Ising network of six spins with a uniform cavity mode

With Pauli matrices X, Y, Z, and no cut-off on the quanta, whose energy is the unit,
H = h + a†a + gV(a + a†), g = 0.2,
h = X₁ + X₂ + X₃ + X₄ + X₅ + X₆ − 0.25(Z₁Z₂ + Z₁Z₃ + Z₁Z₅ + Z₁Z₆ + Z₂Z₃ + Z₂Z₄ + Z₂Z₅ + Z₂Z₆ + Z₃Z₄ + Z₃Z₅ + Z₃Z₆ + Z₄Z₅ + Z₄Z₆ + Z₅Z₆),
V = Z₁ + Z₂ + Z₃ + Z₄ + Z₅ + Z₆.
Enclose the lowest energy E.

Bounds are rounded outwards (lower ones down, upper ones up). Gaps come from the printed numbers.

h has the lowest level −6.382. With |A|² = A†A, dropping |a + gV|² leaves h − 0.04V² ≥ −7.085, where
V² = 6 + 2(Z₁Z₂ + Z₁Z₃ + Z₁Z₄ + Z₁Z₅ + Z₁Z₆ + Z₂Z₃ + Z₂Z₄ + Z₂Z₅ + Z₂Z₆ + Z₃Z₄ + Z₃Z₅ + Z₃Z₆ + Z₄Z₅ + Z₄Z₆ + Z₅Z₆).
The bound ignores the commutators
C = [h, V] = −2i(Y₁ + Y₂ + Y₃ + Y₄ + Y₅ + Y₆),
D = [V, C] = −4(X₁ + X₂ + X₃ + X₄ + X₅ + X₆),
C†C = 24 + 8(Y₁Y₂ + Y₁Y₃ + Y₁Y₄ + Y₁Y₅ + Y₁Y₆ + Y₂Y₃ + Y₂Y₄ + Y₂Y₅ + Y₂Y₆ + Y₃Y₄ + Y₃Y₅ + Y₃Y₆ + Y₄Y₅ + Y₄Y₆ + Y₅Y₆).

Eigenstates have ⟨[H, Va]⟩ = ⟨(C − V)a − gV²⟩ = 0. Adding cg times this and its adjoint turns the square into |a + g(1 − c)V − gcC|², and leaves h − g²[(1 + c²)V² − c(1 − c)D + c²C†C]. Its lowest level, a lower bound on E for any c, is at least −7.032 at c = 0.1, −7.020 at 0.15, −7.019 at 0.2, −7.028 at 0.25 and −7.047 at 0.3 (near the best of eleven values tried, 20 ms in all). For c = 0.2 the operator is
h − 0.0416V² + 0.0064D − 0.0016C†C = −0.288 + 0.9744(X₁ + X₂ + X₃ + X₄ + X₅ + X₆) − 0.0128(Y₁Y₂ + Y₁Y₃ + Y₁Y₄ + Y₁Y₅ + Y₁Y₆ + Y₂Y₃ + Y₂Y₄ + Y₂Y₅ + Y₂Y₆ + Y₃Y₄ + Y₃Y₅ + Y₃Y₆ + Y₄Y₅ + Y₄Y₆ + Y₅Y₆) − 0.3332(Z₁Z₂ + Z₁Z₃ + Z₁Z₅ + Z₁Z₆ + Z₂Z₃ + Z₂Z₄ + Z₂Z₅ + Z₂Z₆ + Z₃Z₄ + Z₃Z₅ + Z₃Z₆ + Z₄Z₅ + Z₄Z₆ + Z₅Z₆) − 0.0832Z₁Z₄.

The adiabatic bound works with the coordinate q = (a + a†)/2 instead. The zero-point energy of an oscillator of frequency κ gives a†a ≥ (1 − κ²)q² − (1 − κ)/2, and what is left can be minimized at each q. The lowest level of h + 0.4qV is concave in q, so it lies above its chords, and its slope is at most 2.4 in size. At q = 0, ±0.2, …, ±1.4 it is at least −6.383, −6.497, −6.755, −7.072, −7.421, −7.789, −8.172, −8.566. With κ = 0.25 the worst piece is −5.874 − 1.915q + 0.9375q² − 0.375, at q ≈ 1.021, so E ≥ −7.227. A finer and wider grid gives −7.227 at κ = 0.25, and a coherent state at q = 0.95 gives E ≤ −6.792.

Ritz gives −6.691 with 1 quantum, −6.815 with 2, −6.8853 with 4 and −6.8919175 with 8. From below, E ≥ x if every 64×64 pivot Fₙ = h + n − x − (n + 1)g²VFₙ₊₁⁻¹V is positive, where a completed square shows Fₙ ≥ n/2 for large n. With that and Ritz at 19 quanta, E is in [−6.8919239, −6.8919238] (70 ms). Relative to the shift from h's level (≈ 0.510) the gaps are 38% (square), 25% (commutator) and 66% (adiabatic).

uncertified means | h | V² | D | C†C
lowest level at c = 0 | −6.26 | 20.72 | 18.09 | 8.50
at c = 0.2 | −6.21 | 21.73 | 17.44 | 9.10
Ritz state, with ⟨a†a⟩ ≈ 0.64 | −6.06 | 22.20 | 16.62 | 15.93

As g varies, with the lower bounds on the left:
g | square | commutator (c) | adiabatic (κ) | E | coherent state
0.05 | −6.419 | −6.413 (0.25) | −6.433 (0.9) | [−6.404, −6.403] | −6.382
0.1 | −6.535 | −6.511 (0.25) | −6.583 (0.7) | [−6.475, −6.474] | −6.382
0.15 | −6.746 | −6.700 (0.2) | −6.837 (0.45) | [−6.619, −6.618] | −6.470
0.2 | −7.085 | −7.019 (0.2) | −7.227 (0.25) | [−6.892, −6.891] | −6.792
0.3 | −8.297 | −8.228 (0.1) | −8.559 (0.1) | [−8.111, −8.110] | −8.082
0.4 | −10.380 | −10.330 (0.05) | −10.723 (0.05) | [−10.250, −10.249] | −10.233